Ground-state positivity for the Ising model in a tilted field on a single bond

Each site has a spin ½ with Pauli matrices X, Y, Z, and a string is a product of these. Without a trial state, bound ⟨O⟩ from below in every ground state, for
  (a) H = 2Z₁Z₂ − X₁ − X₂ − Z₁ − Z₂
    O = −Z₁Z₂
  (b) H = Z₁Z₂ − 5X₁ − 5X₂ − 2Z₁ − 2Z₂
    O = Z₂

Lower bounds are rounded down. Percentages come from the rounded numbers as printed.

(a) No operator A can lower a ground state's energy E₀, so ⟨A†[H, A]⟩ = ⟨A†(H − E₀)A⟩ ≥ 0. Write Re for the Hermitian part. Squares have nonnegative means in any state. A commutator with H has mean 0 in any eigenstate. Take
  A₁ = 5Y₁ + 3iX₁Z₂ + 4iZ₁ + iX₁ + Y₁Z₂
    [H, A₁] = −18iX₁Z₂ − 18Y₁ + 2Y₁Z₂ − 10iZ₁ − 2iZ₁Z₂ − 6X₁Y₂ + 2iY₁Y₂ + 6iX₁
    Re(A₁†[H, A₁]) = −176 − 136Z₁Z₂ − 16Z₂ + 124X₁ + 12X₁Z₂ + 20X₂ + 12Z₁X₂ − 24Y₁Y₂
  A₂ = 3X₁Y₂ + 3iZ₂ + Z₁Y₂
    [H, A₂] = −4iX₂ − 6Y₂ − 6iX₁Z₂ − 4iY₁Y₂ − 2iZ₁Z₂ + 6iX₁X₂ + 2iZ₁X₂
    Re(A₂†[H, A₂]) = −4Z₁Z₂ − 12X₁Z₂ − 40X₁ + 38X₂ + 20Z₂
  A₃ = 7Z₁Z₂ + 5X₂ − 3Z₁ − 9iZ₁Y₂
    A₃†A₃ = 164 − 42Z₂ − 126X₂ − 30Z₁X₂ + 90Z₁Z₂
  i[H, Y₁Z₂]/2 = 2X₁ + Z₁Z₂ − Y₁Y₂ − X₁Z₂, whose mean is 0
  i[H, Z₁Y₂]/2 = 2X₂ − Y₁Y₂ + Z₁Z₂ − Z₁X₂, whose mean is 0
Let W = 9Re(A₁†[H, A₁]) + 20Re(A₂†[H, A₂]) + 6A₃†A₃ − 132(i[H, Y₁Z₂]/2) − 84(i[H, Z₁Y₂]/2), and compare it with O term by term:
operator | coefficient in W | in 980·O
Z₁Z₂ | 9·(−136) + 20·(−4) + 6·90 − 132 − 84 = −980 | −980
Z₂ | 9·(−16) + 20·20 + 6·(−42) = 4 | 0
X₁ | 9·124 + 20·(−40) − 132·2 = 52 | 0
X₁Z₂ | 9·12 + 20·(−12) − 132·(−1) = 0 | 0
X₂ | 9·20 + 20·38 + 6·(−126) − 84·2 = 16 | 0
Z₁X₂ | 9·12 + 6·(−30) − 84·(−1) = 12 | 0
Y₁Y₂ | 9·(−24) − 132·(−1) − 84·(−1) = 0 | 0
1 | 9·(−176) + 6·164 = −600 | 0
So 980·O = W + 600 − 4Z₂ − 52X₁ − 16X₂ − 12Z₁X₂. As ⟨W⟩ ≥ 0 and no string's mean exceeds 1 in size, ⟨O⟩ ≥ (600 − 4 − 52 − 16 − 12)/980 = 129/245 ≥ 0.5265.

Numerically (uncertified) the mean is 0.576, of which the bound proves 91%.

(b) Take
  A₁ = Y₂ + iZ₂
    [H, A₁] = −2iZ₁X₂ − 10iZ₂ − 10Y₂ + 4iX₂
    Re(A₁†[H, A₁]) = −20 + 20X₂ − 2Z₁Z₂ + 4Z₂
  A₂ = 1 + 4Z₁Z₂ − 2X₂ − 4iY₂
    A₂†A₂ = 37 + 8Z₁Z₂ − 4X₂ − 32Z₁X₂ − 16Z₂
  i[H, Y₂]/2 = Z₁X₂ + 5Z₂ − 2X₂, whose mean is 0
Let W = 4Re(A₁†[H, A₁]) + A₂†A₂ + 32(i[H, Y₂]/2):
operator | in W | in 160·O
Z₂ | 4·4 − 16 + 32·5 = 160 | 160
X₂ | 4·20 − 4 + 32·(−2) = 12 | 0
Z₁Z₂ | 4·(−2) + 8 = 0 | 0
Z₁X₂ | −32 + 32 = 0 | 0
1 | 4·(−20) + 37 = −43 | 0
So 160·O = W + 43 − 12X₂. Thus ⟨O⟩ ≥ (43 − 12)/160 = 31/160 ≥ 0.1937.

Numerically the mean is 0.314, of which the bound proves 62%.